Is there a complete gap above band 1 of an oblique lattice with plane group p2?

An atom in the infinite continuum has H = −∇² + V with

V = −cos x + 0.6 cos y + 0.4 cos(x − y).

The coordinates are the phases bᵢ·r of the cell's reciprocal basis, so ∇² = ∂x² + 0.5∂x∂y + 2∂y², with energies in units of ħ²b₁²/2m. Reciprocal vectors G = (h, j) have integer entries, and |G|² = h² + 0.5hj + 2j². Bound Δ = min E₂(k) − max E₁(k), over the whole Brillouin zone of the primitive cell. Γ is the point k = 0.

Bounds are rounded outwards (lower ones down, upper ones up), and squared distances are rounded up. Percentages and bounds on Δ come from the printed numbers, unless marked “before rounding” or “by slope”.

Term by term, V ≥ v = −(1×1 + 0.6×1 + 0.4×1) = −2. Treated as separate oscillators (uncertified), the wells give Δ ≈ 1.6.

well at (in units of π) | per primitive cell | V | curvatures κ | quanta √(2κ) | lowest level
(0, 1) | 1 | −2.00 | 1.20, 2.00 | 1.55, 2.00 | −0.23

Symmetry and time reversal leave 1/2 of the zone, a polygon with corners (4/31, −16/31), (−4/31, 16/31), (19/31, −14/31), (12/31, 14/31) and (12/31, −17/31), where |k|² ≤ 20/31. Plane waves up to a cutoff give upper bounds. On the rest H(k) ≥ d(G) = (|G| − |k|max)² − 2. If every d exceeds 0.9, subtracting Σ V|G⟩⟨G|V/(d − 0.9) over them (Schur) gives a lower matrix, whose levels below 0.9 are lower bounds at every k. Where a coarse search puts the edges, the two matrices give:

G² up to | waves | least d | E₁ at (1/2, −1/2) | E₂ at (0, 1/2)
5 | 13 | (√7 − 0.803)² − 2 ≈ 1.4 | [−0.438, −0.344] | [0.399, 0.514]
10 | 27 | (√12.5 − 0.803)² − 2 ≈ 5.5 | [−0.37017, −0.36961] | [0.48140, 0.48170]
20.5 | 51 | (√22.5 − 0.803)² − 2 ≈ 13.5 | [−0.369973, −0.369966] | [0.481491, 0.481493]

With 51 waves, the symmetry points and corners show that Δ ≤ 0.482 + 0.37 = 0.852:

k | levels for V = 0 | E₁ | E₂
Γ | 0, 1 (×2) | [−0.570, −0.569] | [0.769, 0.770]
(1/2, 0) | 1/4 (×2) | [−0.546, −0.545] | [0.494, 0.495]
(0, 1/2) | 1/2 (×2) | [−0.384, −0.383] | [0.481, 0.482]
(1/2, −1/2) | 5/8 (×2) | [−0.370, −0.369] | [0.521, 0.522]
(4/31, −16/31) | 16/31 (×2) | [−0.382, −0.381] | [0.488, 0.489]
(19/31, −14/31) | 20/31 (×3) | [−0.377, −0.376] | [0.528, 0.529]

In between, use that H(k) − |k|² is affine in k. Cut the domain into six cells and freeze the lowest state of each centre. Its energy is at least E₁ and convex in k, so the corners prove E₁ ≤ −0.136:

corners | top Ritz value there
(0, 0), (−4/31, 16/31), (12/31, 14/31) | −0.407, −0.243, −0.214
(4/31, −16/31), (0, 0), (8/31, −1/31) | −0.154, −0.538, −0.514
(4/31, −16/31), (19/31, −14/31), (8/31, −1/31) | −0.215, −0.261, −0.429
(4/31, −16/31), (19/31, −14/31), (12/31, −17/31) | −0.316, −0.296, −0.368
(8/31, −1/31), (0, 0), (12/31, 14/31) | −0.535, −0.499, −0.154
(8/31, −1/31), (19/31, −14/31), (12/31, 14/31) | −0.524, −0.147, −0.136

For E₂, cut the domain afresh, and in each cell add to the lower matrix a large multiple of the projector on the centre's lowest state. That has rank one, so the least eigenvalue μ is still at most E₂. For any point c, μ − |k − c|² is concave in k, so its least value at the corners bounds the whole cell. With rounded entries this gives E₂ ≥ −0.070:

corners | μ there | c | squared distance to c | least difference
(0, 0), (−4/31, 16/31), (12/31, 14/31) | 0.733, 0.385, 0.447 | (0.07, 0.43) | 0.390, 0.046, 0.105 | 0.339
(4/31, −16/31), (0, 0), (8/31, −1/31) | 0.273, 0.766, 0.579 | (0.16, −0.42) | 0.021, 0.345, 0.330 | 0.249
(4/31, −16/31), (19/31, −14/31), (8/31, −1/31) | 0.361, 0.483, 0.601 | (0.21, −0.4) | 0.039, 0.158, 0.282 | 0.319
(4/31, −16/31), (19/31, −14/31), (12/31, −17/31) | 0.483, 0.510, 0.520 | (0.35, −0.49) | 0.054, 0.078, 0.008 | 0.429
(8/31, −1/31), (0, 0), (12/31, 14/31) | 0.601, 0.713, 0.355 | (0.35, 0.33) | 0.288, 0.399, 0.034 | 0.313
(8/31, −1/31), (19/31, −14/31), (12/31, 14/31) | 0.570, 0.340, 0.326 | (0.5, 0) | 0.065, 0.396, 0.396 | −0.070

Conversely, E₁ ≥ −0.369973 at (1/2, −1/2) and E₂ ≤ 0.481493 at (0, 1/2), so Δ ≤ 0.851466. The slack is the distance to that, as a share of its size. Now bisect the worst cell repeatedly, each half keeping its parent's bound if that is better. Here the corner values and distances aren't rounded. For comparison, the last column uses only that √(E + 2) has slope at most 1 in k, with at least as many cells.

cells | max E₁ ≤ | min E₂ ≥ | Δ ≥ | slack | time | Δ ≥, by slope
3 + 3 | 0.093 | −0.309 | −0.402 | 147% | 16 ms | −4.148
6 + 6 | −0.136 | −0.062 | 0.074 | 91% | 41 ms | −2.566
24 + 24 | −0.293 | 0.427 | 0.720 | 15% | 0.2 s | −0.436
100 + 100 | −0.3680 | 0.4813 | 0.8493 | 0.25% | 0.9 s | 0.358
400 + 100 | −0.36996 | 0.48138 | 0.85134 | 0.015% | 1.9 s | 0.668

So 0.85134 ≤ Δ ≤ 0.851466, and the gap is complete. Before rounding, the cutoff's uncertainty in the two levels behind the upper bound makes up 5.9% of this interval. Discarding the cells whose bounds rule them out puts the maximum within 0.064 of (1/2, −1/2), up to symmetry. The oscillator estimate is about 1.9 times the gap.

The same proof at other depths gives:

V scaled by | max E₁ | min E₂ | Δ
0.25 | [0.461, 0.463] | [0.359, 0.363] | [−0.104, −0.098]
0.5 | [0.210, 0.213] | [0.442, 0.446] | [0.229, 0.236]
0.75 | [−0.071, −0.066] | [0.491, 0.492] | [0.557, 0.563]
1 | [−0.369973, −0.36996] | [0.48138, 0.481493] | [0.85134, 0.851466]

The gap opens between 0.25 and 0.5 times this depth.